The transverse-field Ising model on a 13-site fragment of the simple cubic lattice, at Γ = 3

With Pauli matrices on 13 sites, H = C − Γ Σ Xᵢ and C = Σ J ZᵢZⱼ over 18 bonds:
J = −1 on 1–3, 1–5, 2–3, 2–6, 3–7, 4–5, 4–6, 5–7, 6–7, 7–8, 7–9, 7–11, 8–10, 8–12, 9–10, 9–13, 11–12, 11–13
Bound the lowest energy E₀.

Bounds are rounded outwards (lower ones down, upper ones up), and the values g(b) are rounded down before they are summed. Errors come from the printed bounds.

C is least, −18, in 2 configurations, such as all up. So −18 − 13×3 = −57 ≤ E₀ ≤ −39, the energy with every X = 1. Give each site half of its bonds' energy, of size at most ½Σ|J|. Xᵢ anticommutes with that, so E₀ ≥ −6×√(3² + 1²) − 6×√(3² + 1.5²) − √(3² + 3²) ≥ −43.341.

No off-diagonal element is positive, so E₀ ≥ min Hψ/ψ over configurations, for any ψ > 0 (Barta). Take ψ = r^(C/2) with r = 0.8534. If flipping site i raises C by 2bᵢ, then Hψ/ψ = Σ g(bᵢ) with g(b) = −b/2 − 3×0.8534ᵇ, which is at least −4.159 at b = 6, −3.592 at 4, −3.365 at 3, −3.185 at 2, −3.061 at 1, −3 at 0, −3.016 at −1, −3.12 at −2, −3.327 at −3, −3.657 at −4, −4.767 at −6. The worst configuration at each value of C:
C | configurations | down spins of the worst | Hψ/ψ
−18 | 2 | {} | g(6) + 6g(3) + 6g(2) ≥ −43.459
−14 | 12 | {1} | g(6) + 4g(3) + 5g(2) + 2g(1) + g(−2) ≥ −42.786
−12 | 52 | {3} | g(4) + 5g(3) + 4g(2) + 2g(0) + g(−3) ≥ −42.484
−10 | 78 | {1,2} | g(6) + 3g(3) + 4g(2) + 2g(1) + g(−1) + 2g(−2) ≥ −42.372
−8 | 216 | {3,4} | g(4) + 3g(3) + 3g(2) + 2g(1) + 2g(0) + g(−2) + g(−3) ≥ −41.811
−6 | 570 | {7} | 6g(2) + 6g(1) + g(−6) ≥ −42.243
−4 | 972 | {1,3,5,6} | 3g(3) + 4g(2) + g(0) + 2g(−1) + 2g(−2) + g(−3) ≥ −41.434
−2 | 1386 | {1,7} | 5g(2) + 4g(1) + 2g(−1) + g(−2) + g(−6) ≥ −42.088
0 | 1616 | {3,5,6} | 3g(3) + 3g(2) + g(0) + 3g(−2) + 3g(−3) ≥ −41.991
2 | 1386 | {1,2,7} | 4g(2) + 3g(1) + 2g(−1) + 2g(−2) + g(−3) + g(−6) ≥ −42.289
4 | 972 | {1,2,3,5,6,8,9} | g(3) + 2g(2) + g(1) + 2g(0) + 2g(−1) + 2g(−2) + 2g(−3) + g(−4) ≥ −41.379
6 | 570 | {1,2,4,7} | 3g(2) + 3g(1) + 3g(−2) + 3g(−3) + g(−6) ≥ −42.846
8 | 216 | {1,3,5,6,8,9} | g(3) + g(2) + 2g(0) + 2g(−1) + 3g(−2) + 3g(−3) + g(−4) ≥ −41.58
10 | 78 | {1,2,4,7,10} | 2g(2) + g(1) + 2g(−1) + 4g(−2) + 3g(−3) + g(−6) ≥ −42.691
12 | 52 | {3,5,6,8,9} | g(3) + 2g(0) + 4g(−2) + 5g(−3) + g(−4) ≥ −42.137
14 | 12 | {1,3,5,6,8,9,11} | g(2) + 2g(−1) + 5g(−2) + 4g(−3) + g(−6) ≥ −42.892
18 | 2 | {3,5,6,8,9,11} | 6g(−2) + 6g(−3) + g(−6) ≥ −43.449
So Barta's bound is E₀ ≥ −43.459.

The eigenvector certifies −40.62660 ≤ E₀ ≤ −40.62659. It has mean X ≈ 0.95, and weight ≈ 0.0076 on the 2 minima of C. Optimized Barta and Rayleigh bounds, with sizes counted after symmetry, and errors from that upper end relative to the 1.62659 that it gains below −39:
  log ψ ∝ C (1 parameter): −43.453 (174%) and −40.575 (3.2%)
  a weight per bond (2 parameters): −43.205 (159%) and −40.576 (3.1%)
  + ZᵢZⱼ at distance 2 (6 parameters): −41.184 (34%) and −40.6225 (0.25%)
  + all ZᵢZⱼ (9 parameters): −40.830 (13%) and −40.62589 (0.043%)
  + any function of each bᵢ (14 parameters, 0.1 s): −40.709 (5.1%) and −40.62639 (0.012%)
Minimizing ⟨H⟩ subject only to ⟨O†O⟩ ≥ 0 needs no enumeration. It gives −40.705 (4.8%; 30 moments) with O spanned by 1 and single Paulis, −40.705 (4.8%; 48 moments) with bond ZZ too and −40.6295 (0.18%; 207 moments, 0.5 s) with all bond strings.

The two simple lower bounds at other fields, each retuned:
Γ | anticommutation ≥ | r | Barta ≥ | E₀ ≤
0.25 | −18.32 | 0.53 | −18.66 | −18.16
1 | −22.47 | 0.6863 | −22.88 | −20.60
10 | −131.42 | 0.9515 | −131.43 | −130.45